The order of the low levels of OB¹¹⁺ at R = 0.5 bohr

Two electrons move in the continuum around fixed nuclei: O and B are a distance R apart, where R = 0.5. In atomic units Ĥ = h₁ + h₂ + 1/r₁₂, with h = −∇²/2 − 8/r_O − 5/r_B. Energies omit the nuclear repulsion, 40/0.5 = 80. The point group is C∞v, of whose rotations about the z axis only multiples of 45° are used to sort the states. Levels are numbered 1¹Σ⁺, 2¹Σ⁺, … in each sector. How much of their order can be proved?

Bounds are rounded outwards (lower ones down, upper ones up). Gaps come from the printed numbers.

The states of h below −6.6 are counted by the eigenvalues above 1 of its Birman–Schwinger kernel. Expanding that in 1300 Sturmians, with a bound on the rest, shows that eigenvalue number 15 is at most 0.959, so there are only 14: 6×σ + 3×π + δ. Gaussian orbitals |i⟩ approximate those, and 3×σ + 2×π more allow for correlation. Bounds on their residuals prove h ≥ Σ eᵢ|i⟩⟨i| − 6.6(1 − P), where P projects on all 21. These are the main ones used below, with their radius about the centre of charge, their mean inverse distance from each kind of centre (which shows where they sit) and their e:

orbital | √⟨r²⟩ | ⟨1/r_O⟩ | ⟨1/r_B⟩ | e
1σ | 0.276 | 7.79 | 2.21 | −42.362
2σ | 0.406 | 2.61 | 5.34 | −26.507
1π | 0.554 | 2.29 | 1.89 | −16.228
3σ | 0.752 | 2.19 | 1.31 | −13.869
4σ | 0.70 | 1.96 | 2.07 | −11.094
5σ | 0.98 | 1.29 | 1.70 | −10.221
2π | 0.85 | 1.48 | 1.53 | −9.678

Without repulsion a configuration has its bare energy, the sum of its e. A state with an electron outside P is only known to lie above −42.362 − 6.6 = −48.962, a ceiling on every bound from these orbitals. Bazley's projection restores part of the repulsion: by Cauchy–Schwarz, 1/r₁₂ is at least the operator that is (Q r₁₂ Q)⁻¹ on a set Q of configurations and 0 elsewhere, so that replacement lowers every level. Here Q holds all 441 products, and the true Ĥ in the same space gives upper bounds (9.8 s). Each gap is relative to the level's distance below the one-electron ion at −42.356.

level | leading configuration (uncertified) | its bare energy | lower | upper | gap
1¹Σ⁺ | (1σ)² 99% | −42.362 − 42.362 = −84.724 | −80.514 | −80.032 | 1.3%
1³Σ⁺ | 1σ 2σ over 99% | −42.362 − 26.507 = −68.869 | −66.889 | −66.846 | 0.18%
2¹Σ⁺ | 1σ 2σ 99% | −42.362 − 26.507 = −68.869 | −66.356 | −66.157 | 0.84%
1³Π | 1σ 1π over 99% | −42.362 − 16.228 = −58.590 | −56.659 | −56.595 | 0.45%
1¹Π | 1σ 1π 99% | −42.362 − 16.228 = −58.590 | −56.435 | −56.283 | 1.1%
2³Σ⁺ | 1σ 3σ 99% | −42.362 − 13.869 = −56.231 | −54.583 | −54.541 | 0.34%
3¹Σ⁺ | 1σ 3σ 98% | −42.362 − 13.869 = −56.231 | −54.364 | −54.235 | 1.1%
3³Σ⁺ | 1σ 4σ 95% | −42.362 − 11.094 = −53.456 | −51.896 | −51.763 | 1.4%
4¹Σ⁺ | 1σ 4σ 98% | −42.362 − 11.094 = −53.456 | −51.788 | −51.547 | 2.6%
4³Σ⁺ | 1σ 5σ 95% | −42.362 − 10.221 = −52.583 | −51.443 | −51.387 | 0.62%
5¹Σ⁺ | 1σ 5σ 98% | −42.362 − 10.221 = −52.583 | −51.396 | −51.304 | 1.0%
2³Π | 1σ 2π over 99% | −42.362 − 9.678 = −52.040 | −50.722 | −50.625 | 1.2%
2¹Π | 1σ 2π 99% | −42.362 − 9.678 = −52.040 | −50.682 | −50.558 | 1.5%

The same calculation puts every other level at −50.056 or above, so exactly 5·1 + 2·2 + 4·3 + 2·6 = 33 states lie lower, counting each level's spin and spatial degeneracy. The proved order is 1¹Σ⁺ < 1³Σ⁺ < 2¹Σ⁺ < 1³Π < 1¹Π < 2³Σ⁺ < 3¹Σ⁺ < {3³Σ⁺, 4¹Σ⁺} < {4³Σ⁺, 5¹Σ⁺} < {2³Π, 2¹Π}, with overlapping enclosures in braces.

Separate Temple–Lehmann bounds with correlated Gaussians narrow 1¹Σ⁺ to [−80.0481081, −80.0480539], 1³Σ⁺ to [−66.848828, −66.848682], 2¹Σ⁺ to [−66.16785, −66.16736] and 1³Π to [−56.60273, −56.60159].

Where one configuration makes up at least half of both a triplet and a singlet of the same symmetry, the best of these enclosures test Hund's rule. The means are those of the pure configuration in each spin:

configuration | levels | ⟨r₁₂⟩ | ⟨1/r₁₂⟩ | singlet − triplet | lower level
1σ 2σ | 1³Σ⁺, 2¹Σ⁺ | 0.557, 0.494 | 2.03, 2.73 | [0.680832, 0.681468] | triplet
1σ 1π | 1³Π, 1¹Π | 0.584, 0.540 | 2.03, 2.40 | [0.16659, 0.31973] | triplet
1σ 3σ | 2³Σ⁺, 3¹Σ⁺ | 0.688, 0.670 | 1.72, 2.08 | [0.177, 0.348] | triplet
1σ 4σ | 3³Σ⁺, 4¹Σ⁺ | 0.716, 0.702 | 1.72, 1.96 | [−0.025, 0.349] | undecided
1σ 5σ | 4³Σ⁺, 5¹Σ⁺ | 1.01, 1.01 | 1.17, 1.27 | [−0.009, 0.139] | undecided
1σ 2π | 2³Π, 2¹Π | 0.846, 0.841 | 1.42, 1.49 | [−0.057, 0.164] | undecided